Replacing the long-range repulsion in a C₈H₈ dication with one triangle by a short-range lower bound

The neutral parent is C₈H₈, with the SMILES C=CC=C1C=C1C=C. Its eight carbons, numbered in that order, have one π orbital each, and the eight bonds are 1–2–…–8 and 4–6. The Hamiltonian is H = −Σ tᵢⱼhᵢⱼ + U Σ nᵢ↑nᵢ↓ + Σ Vᵢⱼ(nᵢ − 1)(nⱼ − 1), where hᵢⱼ = Σσ (c†ᵢσ cⱼσ + h.c.) hops along a bond. The hopping tᵢⱼ is 2.2 eV on 2–3, 4–5, 4–6 and 6–7, and 2.6 eV on the other bonds, with U = 11.26 eV. The geometry is idealized as flat, with bonds of 1.4 Å, regular rings, radial bonds from the rings and 120° angles in the chains; 1–2–3–4, 2–3–4–6 and 4–6–7–8 are trans. The last sum has each pair of atoms once. At r Å apart, Vᵢⱼ is Ohno's form U/√(1 + (Ur/14.4)²) rounded to 0.01 eV, which at the shortest distances gives 7.59 eV at 1.40 Å, 5.25 eV at 2.425 Å and 4.81 eV at 2.705 Å.

E₀ is the lowest energy of this finite Pariser–Parr–Pople model with six π electrons. How much of the repulsion can a short-range model keep, while staying below it as an operator?

Bounds are rounded outwards (lower ones down, upper ones up), and the uniform repulsion W is rounded down. Errors come from the printed numbers.

Up to one-body terms the repulsion is ½Σᵢⱼ Vᵢⱼnᵢnⱼ, with Vᵢᵢ = U. Its rows are:
atom 1: 11.26, 7.59, 5.25, 3.67, 2.93, 2.75, 2.26, 1.89
atom 2: 7.59, 11.26, 7.59, 5.25, 4.01, 3.57, 2.75, 2.26
atom 3: 5.25, 7.59, 11.26, 7.59, 4.81, 4.81, 3.57, 2.75
atom 4: 3.67, 5.25, 7.59, 11.26, 7.59, 7.59, 4.81, 3.57
atom 5: 2.93, 4.01, 4.81, 7.59, 11.26, 7.59, 4.81, 4.01
atom 6: 2.75, 3.57, 4.81, 7.59, 7.59, 11.26, 7.59, 5.25
atom 7: 2.26, 2.75, 3.57, 4.81, 4.81, 7.59, 11.26, 7.59
atom 8: 1.89, 2.26, 2.75, 3.57, 4.01, 5.25, 7.59, 11.26

Put xᵢ = nᵢ − ρᵢ, with ρ = (0.45, 0.97, 0.68, 0.9, 0.62, 0.75, 1.03, 0.6) rounded from the density of H's numerical ground state, so that Σxᵢ = 0; all eigenvalues below are on such neutral vectors. If V − W is positive semidefinite on them, dropping ½x·(V − W)x can only lower the energy. This is Onsager's argument, and it leaves the repulsion W and a one-body potential. The simpler model's ground state, tried in the full H, also gives an upper bound. A uniform on-site W can be as large as V's least eigenvalue, 2.087 eV, whose charge pattern is (0.05, −0.22, 0.43, −0.56, 0.01, 0.53, −0.39, 0.14). With W = 2.08 eV, the dropped term's mean in H's numerical ground state is spread over V's eigenvectors as follows.

eigenvalue v | ⟨x²⟩ along it | ½(v − 2.08)⟨x²⟩
2.087 | 0.6728 | 0.002
2.400 | 0.6861 | 0.110
3.197 | 0.5842 | 0.326
4.364 | 0.5018 | 0.573
5.791 | 0.3479 | 0.646
10.401 | 0.1749 | 0.728
16.655 | 0.0804 | 0.586

A small semidefinite program then chooses, for each of three ranges, a W that is positive semidefinite on neutral vectors and makes that mean nearly least, and V − W ⪰ 0 is checked exactly after rounding. The table has each entry where some W isn't 0.

atom or pair | V | W on-site | W up to one bond | W up to two bonds
1 | 11.26 | 5.81 | 7.66 | 8.32
2 | 11.26 | 0.91 | 3.99 | 8.37
3 | 11.26 | 2.79 | 3.32 | 6.20
4 | 11.26 | 1.84 | 4.79 | 5.42
5 | 11.26 | 3.17 | 6.73 | 4.74
6 | 11.26 | 2.05 | 3.95 | 6.36
7 | 11.26 | 1.64 | 5.25 | 8.42
8 | 11.26 | 3.91 | 6.46 | 8.63
1–2 | 7.59 | 0 | 2.38 | 4.98
2–3 | 7.59 | 0 | 0.23 | 3.76
3–4 | 7.59 | 0 | 1.23 | 2.26
4–5 | 7.59 | 0 | 2.52 | 1.82
4–6 | 7.59 | 0 | 1.47 | 2.38
5–6 | 7.59 | 0 | 2.02 | 1.97
6–7 | 7.59 | 0 | 1.22 | 3.82
7–8 | 7.59 | 0 | 2.40 | 5.07
1–3 | 5.25 | 0 | 0 | 1.78
2–4 | 5.25 | 0 | 0 | 0.99
3–5 | 4.81 | 0 | 0 | −0.05
3–6 | 4.81 | 0 | 0 | 0.34
4–7 | 4.81 | 0 | 0 | 0.60
5–7 | 4.81 | 0 | 0 | 0.44
6–8 | 5.25 | 0 | 0 | 1.89

Each interacting model's energy is certified by Cholesky factorization in every spin sector, in about 1.1 s. The best determinant found gives −15.576 eV, which is 0.826 eV above the last row's upper bound. Errors are measured from that bound, as shares of this correlation energy.

W | largest eigenvalue of V − W | dropped term's mean in H's state | Σ⟨nᵢ↑nᵢ↓⟩ in the simpler model | E₀ ≥ | E₀ ≤ | lower bound's error
none (Hartree) | 16.66 | 6.141 | 1.18 | −23.552 | −13.741 | 866%
uniform on-site | 14.58 | 2.971 | 0.99 | −19.813 | −15.541 | 413%
on-site | 13.92 | 2.229 | 0.99 | −18.958 | −15.795 | 309%
up to one bond | 9.17 | 0.729 | 0.93 | −17.223 | −16.271 | 99%
up to two bonds | 2.31 | 0.382 | 0.93 | −16.797 | −16.388 | 48%
all of V | 0.00 | 0.000 | 0.92 | −16.403 | −16.402 | –

Cutting V off in the fluctuations x, while keeping the one-body potential, isn't safe. Taking U alone or U and the bonds' Vᵢⱼ as W leaves least eigenvalues of −9.17 and −11.16 eV in V − W, and gives energies of about −7.531 and −17.574 eV, the first of which is above E₀.